Exactly solvable pieces for the mixed-spin (1, 3/2) Heisenberg model on the rhombus-decorated tungsten carbide net

Spins 1 (A sites) and 3/2 (B sites) sit on the infinite tungsten carbide net with every bond replaced by two paths of two bonds. Its 3D cell has 14 sites (A1, A2, B1 to B12), and B7(−1,0,0) is B7 shifted by (−1,0,0) cells. Each cell's 24 bonds are equivalent, with J = 1: A1–B1, A1–B2, A1–B3, A1–B4, A1–B5, A1–B6, A1–B7(−1,0,0), A1–B8, A1–B9(−1,0,1), A1–B10, A1–B11(0,0,1), A1–B12, A2–B1, A2–B2, A2–B3(0,0,−1), A2–B4(0,−1,−1), A2–B5(1,0,−1), A2–B6(0,−1,−1), A2–B7, A2–B8(0,−1,0), A2–B9, A2–B10(0,−1,0), A2–B11, A2–B12(1,0,0).
H = Σ J Sᵢ·Sⱼ counts each bond once, with ħ = 1. Bound the ground-state energy per site, e.

Decimal bounds are rounded outwards (lower ones down, upper ones up). Gaps and percentages come from the printed numbers.

Let c be the mean of ⟨S·S⟩ over the bonds. There are 12/7 bonds per site, so e = (12/7)c. An operator inequality on a small piece, averaged over its symmetry copies, constrains c in any state. Minimizing e under such constraints gives a lower bound. A piece's sites are numbered as listed, and a sum of spins shares its letter with its quantum number.

Single bonds allow −5/2 ≤ c ≤ 3/2 for spins 1 and 3/2, so e ≥ −30/7, with the optimum c = −5/2.

Stars.
(a) On the twelve-arm star {A1, B1, B2, B3, B4, B5, B6, B8, B10, B12, B7(−1,0,0), B11(0,0,1), B9(−1,0,1)}, K = S₂+…+S₁₃ and T = S₁+K give S₁·K = (1/2)T(T+1) − (1/2)K(K+1) − 1, with minimum −19 at (K, T) = (18, 17) (next −18 at (17, 16), then −17 at (16, 15)). Its twelve bonds give 12c ≥ −19, which the last optimum's −30 violates.
By (a), e = (1/7)(12c) ≥ −19/7, now at c = −19/12.

Complete multipartite pieces.
(b) On the square {A1, A2, B1, B2} (opposite corners first), K = S₁+S₂, L = S₃+S₄ and T = K+L give K·L = (1/2)T(T+1) − (1/2)L(L+1) − (1/2)K(K+1), with minimum −8 at (K, L, T) = (2, 3, 1) (next −6 at (2, 2, 0) and (2, 3, 2)). Its four bonds give 4c ≥ −8, which the last optimum's −19/3 satisfies.
They gain nothing, as c = −19/12 still satisfies the one inequality kept for these pieces.

Trial states give upper bounds.
Put B1, B2, B3, B4, B5, B6, B7, B8, B9, B10, B11 and B12 down and A1 and A2 up in every cell. Then 24 of 24 bonds are antiparallel, so c = −3/2 and e ≤ −18/7 < −2.5714.
On each antiparallel bond, with i up and j down, now apply exp(−2iθ SˣᵢSʸⱼ), and write s = sin θ, u = cos θ. These gates commute, and a partner of spin S shortens a site's mean spin by u^(2S). Summing 2S over a site's partners gives m = 36 (A1, A2) and 4 (B1, B2, B3, B4, B5, B6, B7, B8, B9, B10, B11, B12). With g = uᵐ⁻¹, a gated bond's ⟨S·S⟩ is multiplied by gᵢgⱼ + s(gᵢ + gⱼ):
  c = −(3/2)u³⁸ − (3/2)su³ − (3/2)su³⁵
At s = 0.05, c ≈ −1.57684 and e ≤ −2.7031.

Each row keeps the pieces above it, except in the last column. Gaps run from the exact fractions above to the −2.7031 of the gated state, relative to its magnitude.
pieces added | inequalities kept for these pieces (the strongest for each left side) | e ≥ | gap | e ≥ from these and single bonds
single bonds | 2 | −4.2858 | 59% | −4.2858
stars | 1 | −2.7143 | 0.41% | −2.7143
complete multipartite pieces | 1 | −2.7143 | 0.41% | −3.4286
The last column also rests on:
  for complete multipartite pieces, e = (3/7)(4c) ≥ −24/7

So −2.7143 ≤ e ≤ −2.7031.